Kambe's coupling scheme for a Heisenberg magnet on a graph of six sites and 13 bonds

Site i has spin sᵢ and spin vector Sᵢ (ħ = 1). Find the lowest eigenvalue E₀, and the fields h at which the magnetization jumps when −hΣᵢ Sᵢᶻ is added, for
  (a) H = S₁·S₃ + 3S₁·S₄ + 3S₁·S₅ + 3S₁·S₆ + S₂·S₃ + 3S₂·S₄ + 3S₂·S₅ + 3S₂·S₆ + 3S₃·S₄ + 3S₃·S₅ + 3S₃·S₆ − S₄·S₅ − S₄·S₆, with all spins 1
  (b) H = S₁·S₃ + S₁·S₄ + S₁·S₅ + S₁·S₆ + S₂·S₃ + S₂·S₄ + S₂·S₅ + S₂·S₆ + S₃·S₄ + S₃·S₅ + S₃·S₆ + S₄·S₅ + S₄·S₆, with all spins 1
  (c) H = −S₁·S₃ + 3S₁·S₄ + 3S₁·S₅ + 3S₁·S₆ − S₂·S₃ + 3S₂·S₄ + 3S₂·S₅ + 3S₂·S₆ + 3S₃·S₄ + 3S₃·S₅ + 3S₃·S₆ + S₄·S₅ + S₄·S₆, with spin 1/2 on sites 1, 2, 5 and 6; 5/2 on sites 3 and 4
  (d) H = S₁·S₃ + 3S₁·S₄ + 3S₁·S₅ + 3S₁·S₆ + S₂·S₃ + 3S₂·S₄ + 3S₂·S₅ + 3S₂·S₆ + 3S₃·S₄ + 3S₃·S₅ + 3S₃·S₆ + 3S₄·S₅ + 3S₄·S₆, with all spins 1/2

(a) Let A = S₁ + S₂, B = A + S₃, C = S₅ + S₆, D = S₄ + C, S = B + D. Then
  H = A·S₃ − S₄·C + 3B·D = −(1/2)A² − B² + (1/2)C² − 2D² + (3/2)S².
These squares commute, a group of spin p has the square p(p + 1), and only the triangle rule ties their spins. For each spin of each group, keep the least sum of the terms within it, with the spins of its two parts that reach it:
  For A, spin 0 gives 0; 1 gives −1; 2 gives −3
  For B, spin 0 from (1, 1) gives −1; 1 from (2, 1) gives −3 − 2 = −5; 2 from (2, 1) gives −3 − 6 = −9; 3 from (2, 1) gives −3 − 12 = −15
  For C, spin 0 gives 0; 1 gives 1; 2 gives 3
  For D, spin 0 from (1, 1) gives 1; 1 from (1, 0) gives −4; 2 from (1, 1) gives 1 − 12 = −11; 3 from (1, 2) gives 3 − 24 = −21
  For S, spin 0 from (3, 3) gives −15 − 21 = −36; 1 from (3, 3) gives −15 − 21 + 3 = −33; 2 from (3, 3) gives −15 − 21 + 9 = −27; 3 from (3, 3) gives −15 − 21 + 18 = −18; 4 from (3, 3) gives −15 − 21 + 30 = −6; 5 from (3, 3) gives −15 − 21 + 45 = 9; 6 from (3, 3) gives −15 − 21 + 63 = 27

So E₀ = −36, at total spin 0. Minimizing each square separately would give −39, 8.3% too low. The slopes of the lower convex hull of the last line are the fields: the magnetization jumps to 1 at h = 3, to 2 at h = 6, to 3 at h = 9, to 4 at h = 12, to 5 at h = 15 and to 6 at h = 18.

(b) With the same groups,
  H = A·S₃ + S₄·C + B·D = −(1/2)A² − (1/2)C² + (1/2)S² − 2.
The least partial sums are
  For A, spin 0 gives 0; 1 gives −1; 2 gives −3
  For B, spin 0 from (1, 1) gives −1; 1 from (2, 1) gives −3; 2 from (2, 1) gives −3; 3 from (2, 1) gives −3
  For C, spin 0 gives 0; 1 gives −1; 2 gives −3
  For D, spin 0 from (1, 1) gives −1; 1 from (1, 2) gives −3; 2 from (1, 2) gives −3; 3 from (1, 2) gives −3
  For S, spin 0 from (1, 1) gives −3 − 3 = −6; 1 from (1, 1) gives −3 − 3 + 1 = −5; 2 from (1, 1) gives −3 − 3 + 3 = −3; 3 from (1, 2) gives −3 − 3 + 6 = 0; 4 from (1, 3) gives −3 − 3 + 10 = 4; 5 from (2, 3) gives −3 − 3 + 15 = 9; 6 from (3, 3) gives −3 − 3 + 21 = 15

So E₀ = −6 − 2 = −8, at total spin 0. Every square is at its own optimum. The magnetization jumps to 1 at h = 1, to 2 at h = 2, to 3 at h = 3, to 4 at h = 4, to 5 at h = 5 and to 6 at h = 6.

(c) With the same groups,
  H = −A·S₃ + S₄·C + 3B·D = (1/2)A² − 2B² − (1/2)C² − D² + (3/2)S².
The least partial sums are
  For A, spin 0 gives 0; 1 gives 1
  For B, spin 3/2 from (1, 5/2) gives 1 − 15/2 = −13/2; 5/2 from (0, 5/2) gives −35/2; 7/2 from (1, 5/2) gives 1 − 63/2 = −61/2
  For C, spin 0 gives 0; 1 gives −1
  For D, spin 3/2 from (5/2, 1) gives −1 − 15/4 = −19/4; 5/2 from (5/2, 1) gives −1 − 35/4 = −39/4; 7/2 from (5/2, 1) gives −1 − 63/4 = −67/4
  For S, spin 0 from (7/2, 7/2) gives −61/2 − 67/4 = −189/4; 1 from (7/2, 7/2) gives −61/2 − 67/4 + 3 = −177/4; 2 from (7/2, 7/2) gives −61/2 − 67/4 + 9 = −153/4; 3 from (7/2, 7/2) gives −61/2 − 67/4 + 18 = −117/4; 4 from (7/2, 7/2) gives −61/2 − 67/4 + 30 = −69/4; 5 from (7/2, 7/2) gives −61/2 − 67/4 + 45 = −9/4; 6 from (7/2, 7/2) gives −61/2 − 67/4 + 63 = 63/4; 7 from (7/2, 7/2) gives −61/2 − 67/4 + 84 = 147/4

So E₀ = −189/4, at total spin 0. Minimizing each square separately would give −193/4, 2.1% too low. The magnetization jumps to 1 at h = 3, to 2 at h = 6, to 3 at h = 9, to 4 at h = 12, to 5 at h = 15, to 6 at h = 18 and to 7 at h = 21.

(d) With the same groups,
  H = A·S₃ + 3S₄·C + 3B·D = −(1/2)A² − B² − (3/2)C² + (3/2)S² − 3/2.
The least partial sums are
  For A, spin 0 gives 0; 1 gives −1
  For B, spin 1/2 from (1, 1/2) gives −1 − 3/4 = −7/4; 3/2 from (1, 1/2) gives −1 − 15/4 = −19/4
  For C, spin 0 gives 0; 1 gives −3
  For D, spin 1/2 from (1/2, 1) gives −3; 3/2 from (1/2, 1) gives −3
  For S, spin 0 from (3/2, 3/2) gives −19/4 − 3 = −31/4; 1 from (3/2, 1/2) gives −19/4 − 3 + 3 = −19/4; 2 from (3/2, 1/2) gives −19/4 − 3 + 9 = 5/4; 3 from (3/2, 3/2) gives −19/4 − 3 + 18 = 41/4

So E₀ = −31/4 − 3/2 = −37/4, at total spin 0. Every square is at its own optimum. The magnetization jumps to 1 at h = 3, to 2 at h = 6 and to 3 at h = 9.